The π–π dispersion coefficient between phenylborane and cyclobutenedione

Phenylborane, C₆H₇B, is the planar ring C(BH₂)–CH–CH–CH–CH–CH, numbered 1 to 6 in that order, with B7 on C1. The ring atoms lie on a circle in the yz plane, with z pointing from its centre to C1 and numbers increasing from +z towards +y, and outside bonds are radial (120° angles within substituents). Its bonds, and their symmetric copies, are C1–C2 = 1.41, C2–C3 = 1.40, C3–C4 = 1.40, C1–B7 = 1.54, B–H = 1.19 and C–H = 1.09 Å. It is described by 6 π electrons (42 more are frozen) in 7 orbitals: π₁² π₂² π₃² of Hartree–Fock (RHF) in cc-pVDZ, and the 4 virtual π combinations closest to the STO-3G space.

Cyclobutenedione, C₄H₂O₂, is the planar ring C(O)–C(O)–CH–CH, numbered 1 to 4 in that order, with O5 on C1 and O6 on C2. The ring atoms lie on a circle in the yz plane, with z pointing from its centre to the middle of C1–C2 and numbers increasing from +z towards +y, and outside bonds are radial. Its bonds, and their symmetric copies, are C1–C2 = 1.58, C2–C3 = 1.51, C3–C4 = 1.36, C1–O5 = 1.19 and C–H = 1.09 Å. It is described by 6 π electrons (36 more are frozen) in 6 orbitals: π₁² π₂² π₃² of Hartree–Fock (RHF) in cc-pVDZ, and the 3 virtual π combinations closest to the STO-3G space.

Each is in the lowest totally symmetric singlet state of its Coulomb Hamiltonian, whose rounded integrals define a finite-basis problem. Let s and ω be the squared transition dipoles along an axis i and the excitation energies of phenylborane, s′ and ω′ those of cyclobutenedione along j, and X_ij = Σss′/(ω + ω′). Bound the dispersion energy −C₆/R⁶ in atomic units from moments of the two spectra. Bounds are rounded outwards. Widths are taken from the printed bounds; other table entries, intermediate steps and diagnostics use unrounded values.

As exceptions, the intervals for C₆, the geometric mean and Tang's rule come from other printed intervals. So does any percentage after “at least”, which is rounded down.

In each energy, 1/(ω + ω′) has derivatives of alternating sign. So Gauss's rule from k Lanczos steps (a₁ is the mean ω, b₁ its spread) bounds X from below, and Radau's, with one more line at the gap Δ, from above. The ground states and gaps come from untimed diagonalizations, and are then verified. Each row gives a spectrum's main excitation, its moments, and both rules as strengths at energies (π orbitals give no dipole along x):
spectrum | largest part | Δ | Σs | a₁ | b₁ | Radau, k = 1 | a₂ | Gauss, k = 2
phenylborane, z | 56% π₂ → π₄ | 0.313 | 6.053 | 0.3806 | 0.0859 | 3.740 at 0.3130, 2.314 at 0.4898 | 0.6760 | 5.643 at 0.3574, 0.410 at 0.6992
phenylborane, y | 43% π₂ → π₅ | 0.229 | 4.398 | 0.4334 | 0.0830 | 0.622 at 0.2290, 3.776 at 0.4671 | 0.7378 | 4.129 at 0.4123, 0.268 at 0.7589
cyclobutenedione, y | 58% π₃ → π₄ | 0.383 | 4.293 | 0.4471 | 0.0841 | 2.715 at 0.3830, 1.578 at 0.5575 | 0.7859 | 4.069 at 0.4274, 0.224 at 0.8056
cyclobutenedione, z | 64% π₃ → π₅ | 0.362 | 2.901 | 0.4477 | 0.0850 | 1.438 at 0.3620, 1.462 at 0.5319 | 0.7925 | 2.751 at 0.4279, 0.149 at 0.8123

The gaps alone give X_zy ≤ 6.053×4.293/(0.313 + 0.383) ≈ 37.4, and the means give X_zy ≥ 6.053×4.293/(0.3806 + 0.4471) ≈ 31.3. The two-line Radau spectra give X_zy ≤ 3.740×2.715/0.6960 + 3.740×1.578/0.8705 + 2.314×2.715/0.8728 + 2.314×1.578/1.0473 ≈ 32.1, and the Gauss ones X_zy ≥ 5.643×4.069/0.7848 + 5.643×0.224/1.1630 + 0.410×4.069/1.1266 + 0.410×0.224/1.5048 ≈ 31.8. Averaged over orientations, C₆ = ⅔(X_zy + X_zz + X_yy + X_yz).
k | Lanczos ms | X_zy | X_zz | X_yy | X_yz | C₆ | width/middle
1 | 0.7 | [31.39, 32.06] | [21.20, 21.66] | [21.43, 21.88] | [14.47, 14.79] | [58.9, 60.3] | 2.3%
2 | 1 | [31.888, 31.930] | [21.534, 21.565] | [21.727, 21.755] | [14.673, 14.693] | [59.881, 59.962] | 0.14%
3 | 2 | [31.9213, 31.9242] | [21.5572, 21.5593] | [21.7472, 21.7496] | [14.6868, 14.6885] | [59.9416, 59.9478] | 0.010%

From k = 2, taking only phenylborane to k = 3 closes 49% of the unrounded width, and taking only cyclobutenedione there closes 43%.

At a fixed orientation, the pair of axes along the separation (listed first) counts four times and each transverse pair once. For example:
axes of phenylborane | parallel axes of cyclobutenedione | C₆ | k = 3
x, y, z | x, y, z | X_yy + X_zz | [43.3044, 43.3089]
x, y, z | x, z, y | X_yz + X_zy | [46.6081, 46.6127]
x, y, z | z, x, y | X_zy | [31.9213, 31.9242]
x, y, z | y, x, z | X_zz | [21.5572, 21.5593]
z, x, y | x, y, z | X_yz | [14.6868, 14.6885]
z, x, y | x, z, y | X_yy | [21.7472, 21.7496]
z, x, y | z, x, y | X_yy + 4X_zz | [107.976, 107.987]

With up to 14 steps, the like pairs' coefficients are C in [92.218, 92.219] (phenylborane) and C′ in [39.099, 39.100] (cyclobutenedione). Their geometric mean, [60.046, 60.049], is an upper bound by Cauchy–Schwarz, and is at least 0.16% too high. With the mean polarizabilities α in [17.943, 17.944] and α′ in [10.977, 10.978], Tang's rule 2CC′/(Cα′/α + C′α/α′) gives [59.930, 59.932], at least 0.016% too low.